Testing eight moments of two boson modes

The a are boson annihilation operators. Does any state have these means?
  (a) ⟨a₁²⟩ = −0.2, ⟨a₂²⟩ = 0.4, ⟨a₁†a₁⟩ = 0.45, ⟨a₂†a₂⟩ = 0.9, ⟨a₂†²a₁²⟩ = −0.4, ⟨a₁†a₁a₂²⟩ = 0, ⟨a₂†a₁²a₂⟩ = 0, ⟨a₁†a₂†a₁a₂⟩ = 0.05
  (b) ⟨a₁²⟩ = 1.22, ⟨a₂²⟩ = 0.32, ⟨a₁†a₁⟩ = 0.36, ⟨a₂†a₂⟩ = 0.8, ⟨a₂†²a₁²⟩ = 0.06, ⟨a₁†a₁a₂²⟩ = 0.2, ⟨a₂†a₁²a₂⟩ = 0.1, ⟨a₁†a₂†a₁a₂⟩ = 0.34
  (c) ⟨a₁²⟩ = −0.5, ⟨a₂²⟩ = −0.2, ⟨a₁†a₁⟩ = 0.65, ⟨a₂†a₂⟩ = 0.25, ⟨a₂†²a₁²⟩ = −0.2, ⟨a₁†a₁a₂²⟩ = −0.4, ⟨a₂†a₁²a₂⟩ = 0, ⟨a₁†a₂†a₁a₂⟩ = 0
  (d) ⟨a₁²⟩ = −0.1, ⟨a₂²⟩ = −1.2, ⟨a₁†a₁⟩ = 0.3, ⟨a₂†a₂⟩ = 0.9, ⟨a₂†²a₁²⟩ = −0.5, ⟨a₁†a₁a₂²⟩ = 0.1, ⟨a₂†a₁²a₂⟩ = 0.3, ⟨a₁†a₂†a₁a₂⟩ = 0

(a) For A = x₁·a₁†a₂† + x₂·a₁†a₂ + x₃·a₂†a₁ with real x, every state has ⟨A†A⟩ = xᵀMx ≥ 0. Here Mᵢⱼ is the real part of ⟨Oᵢ†Oⱼ⟩, for the operators O in A. The given means are real, so the adjoint of each operator has the same mean:
  M₁₁ = 1 + ⟨a₁†a₁⟩ + ⟨a₂†a₂⟩ + ⟨a₁†a₂†a₁a₂⟩; M₁₂ = ⟨a₂²⟩ + ⟨a₁†a₁a₂²⟩; M₁₃ = ⟨a₁²⟩ + ⟨a₂†a₁²a₂⟩
  M₂₂ = ⟨a₂†a₂⟩ + ⟨a₁†a₂†a₁a₂⟩; M₂₃ = ⟨a₂†²a₁²⟩
  M₃₃ = ⟨a₁†a₁⟩ + ⟨a₁†a₂†a₁a₂⟩
With the given numbers, M = [[2.4, 0.4, −0.2], [0.4, 0.95, −0.4], [−0.2, −0.4, 0.5]]. No principal 2 × 2 minor is negative. Completing squares,
  20xᵀMx = (2/5)(−2x₁ − 4x₂ + 5x₃)² + (1/35)(8x₁ + 21x₂)² + (312/7)x₁².

No square has a negative coefficient, which proves nothing by itself. But the means are those of (2 − 2a₁† − a₂† − a₁†a₂† − a₁†² + 2a₂†²)|0⟩, of squared norm 20.

(b) With the given numbers, M = [[2.5, 0.52, 1.32], [0.52, 1.14, 0.06], [1.32, 0.06, 0.7]]. Completing squares,
  50xᵀMx = (1/35)(66x₁ + 3x₂ + 35x₃)² + (1/665)(19x₁ + 712x₂)² − (13406/19)x₂².

The squared forms are independent, so a negative coefficient makes xᵀMx negative for some x, and no state has these means. For example, A = −3a₂†a₁ − a₁†a₂ + 2a₁†a₂† demands 4 − 12⟨a₁²⟩ + 13⟨a₁†a₁⟩ − 4⟨a₂²⟩ + 5⟨a₂†a₂⟩ − 12⟨a₂†a₁²a₂⟩ + 6⟨a₂†²a₁²⟩ − 4⟨a₁†a₁a₂²⟩ + 14⟨a₁†a₂†a₁a₂⟩ ≥ 0, but 4 − 12·1.22 + 13·0.36 − 4·0.32 + 5·0.8 − 12·0.1 + 6·0.06 − 4·0.2 + 14·0.34 = −0.12.

(c) With the given numbers, M = [[1.9, −0.6, −0.5], [−0.6, 0.25, −0.2], [−0.5, −0.2, 0.65]]. Completing squares,
  20xᵀMx = (1/5)(−12x₁ + 5x₂ − 4x₃)² + (49/5)(−2x₁ + x₃)² − 30x₁².

No state has these means: A = a₂†a₁ + 2a₁†a₂ + a₁†a₂† demands 1 + 2⟨a₁²⟩ + 2⟨a₁†a₁⟩ + 4⟨a₂²⟩ + 5⟨a₂†a₂⟩ + 2⟨a₂†a₁²a₂⟩ + 4⟨a₂†²a₁²⟩ + 4⟨a₁†a₁a₂²⟩ + 6⟨a₁†a₂†a₁a₂⟩ ≥ 0, but 1 + 2·(−0.5) + 2·0.65 + 4·(−0.2) + 5·0.25 + 4·(−0.2) + 4·(−0.4) = −0.65.

(d) With the given numbers, M = [[2.2, −1.1, 0.2], [−1.1, 0.9, −0.5], [0.2, −0.5, 0.3]]. Completing squares,
  10xᵀMx = (1/3)(2x₁ − 5x₂ + 3x₃)² + (1/6)(−23x₁ + 2x₂)² − (135/2)x₁².

No state has these means: A = 2a₂†a₁ + 2a₁†a₂ + a₁†a₂† demands 1 + 4⟨a₁²⟩ + 5⟨a₁†a₁⟩ + 4⟨a₂²⟩ + 5⟨a₂†a₂⟩ + 4⟨a₂†a₁²a₂⟩ + 8⟨a₂†²a₁²⟩ + 4⟨a₁†a₁a₂²⟩ + 9⟨a₁†a₂†a₁a₂⟩ ≥ 0, but 1 + 4·(−0.1) + 5·0.3 + 4·(−1.2) + 5·0.9 + 4·0.3 + 8·(−0.5) + 4·0.1 = −0.6.